Temple and Schur bounds for Cr₂Ni₂ as an open chain of 4

Sites 1, 4 are Cr³⁺ (s = 3/2); sites 2, 3 are Ni²⁺ (s = 1). H = Σ J Sᵢ·Sⱼ over 3 bonds (model values, cm⁻¹):
J = 15 on 2–3
J = 10 on 1–2, 3–4
Bound E(S), the lowest energy of total spin S, and find the ground state's spin.

Bounds are rounded outwards (lower ones down, upper ones up), and the squared elements w and the terms of Schur's sum are rounded up. Errors and differences come from the printed numbers.

With S(…) summing spins, H is H₀ = 10 S₁·S₂ + 10 S₃·S₄ plus V = 15 S₂·S₃. If S(1,2) and S(3,4) have spins a and b, H₀ has Kambe's levels ε = 5 a(a+1) + 5 b(b+1) − 57.5. Also 15 S₂·S₃ ≥ −15×1×(1 + 1) = −30.

By Weyl, a sector's nth level is at least its nth ε − 30; ρ is this bound for n = 2. Its first Kambe state has ⟨H⟩ = η ≥ E, where each bond of V adds J × projection factors × the dot product of the groups it joins. V's squared elements w to other states follow from 6j symbols, and only nonzero ones are listed. Temple gives E ≥ η − Σw/(ρ − η) if η < ρ. The Schur complement gives E ≥ L if L < ρ and Σ w/(ε − 30 − L) ≤ η − L.

S = 0, 3 multiplets: (a, b) = (1/2, 1/2) at ε = −50, (3/2, 3/2) at −20, (5/2, 5/2) at 30.
  η = −50 + 15×(−2/3)×(−2/3)×(−3/4) = −55, and ρ = −50.
  To (3/2, 3/2) at −20: w = 15²×25/18 = 312.5
  Temple: E ≥ −55 − 312.5/5 ≥ −117.50, worse than Weyl's −80.
  Schur: L = −70.36 works, as 312.5/20.36 ≤ 15.349 ≤ 15.36.

S = 1, 7 multiplets: (a, b) = (1/2, 1/2) at ε = −50, (1/2, 3/2) at −35, (3/2, 1/2) at −35, (3/2, 3/2) at −20, …
  η = −50 + 15×(−2/3)×(−2/3)×(1/4) = −145/3, between −48.334 and −48.333, and ρ = −65.
  To (1/2, 3/2) at −35: w = 15²×20/81 < 55.56
  To (3/2, 1/2) at −35: w = 15²×20/81 < 55.56
  To (3/2, 3/2) at −20: w = 15²×125/162 < 173.7
  Temple fails, as η ≥ ρ.
  Schur: L = −72.03 works, as 55.56/7.03 + 55.56/7.03 + 173.7/22.03 ≤ 7.904 + 7.904 + 7.885 = 23.693 ≤ 23.696.

S = 2, 8 multiplets: (a, b) = (1/2, 3/2) at ε = −35, (3/2, 1/2) at −35, (3/2, 3/2) at −20, (1/2, 5/2) at −10, …
  η = −35 + 15×(−2/3)×(4/15)×(3/4) = −37. The lowest ε is degenerate, so Weyl's E ≥ −65 stands.

S = 3, 6 multiplets: (a, b) = (3/2, 3/2) at ε = −20, (1/2, 5/2) at −10, (5/2, 1/2) at −10, (3/2, 5/2) at 5, …
  η = −20 + 15×(4/15)×(4/15)×(9/4) = −17.6, and ρ = −40.
  To (1/2, 5/2) at −10: w = 15²×1/2 = 112.5
  To (5/2, 1/2) at −10: w = 15²×1/2 = 112.5
  To (3/2, 5/2) at 5: w = 15²×64/625 = 23.04
  To (5/2, 3/2) at 5: w = 15²×64/625 = 23.04
  To (5/2, 5/2) at 30: w = 15²×81/625 = 29.16
  Temple fails, as η ≥ ρ.
  Schur: L = −48.08 works, as 112.5/8.08 + 112.5/8.08 + 23.04/23.08 + 23.04/23.08 + 29.16/48.08 ≤ 13.924 + 13.924 + 0.999 + 0.999 + 0.607 = 30.453 ≤ 30.48.

Diagonalization certifies −63.306 ≤ E(0) ≤ −63.305. Errors from that upper end, relative to η − E ≈ −55 + 63.305 = 8.305, with Schur and Ritz keeping the lowest Kambe states exactly:
  Weyl: ≥ −80 (201%)
  Temple: ≥ −117.50 (653%)
  1 state: ≥ −70.36 (85%), ≤ −55 (100%)
  2 states: ≥ −63.349 (0.53%), ≤ −63.01 (3.6%)
Second-order perturbation theory, −55 − 312.5/30 ≈ −65.42, is too low by 25% of η − E.

For other spins Weyl gives E(4) ≥ −25 from (3/2, 5/2), E(5) ≥ 0 from (5/2, 5/2). That leaves S = 0, 1 and 2 open. With every sector diagonalized, E(0) ≤ −63.305 and any other spin has E ≥ −60.81, so 0 is lowest, by at least 2.495 cm⁻¹.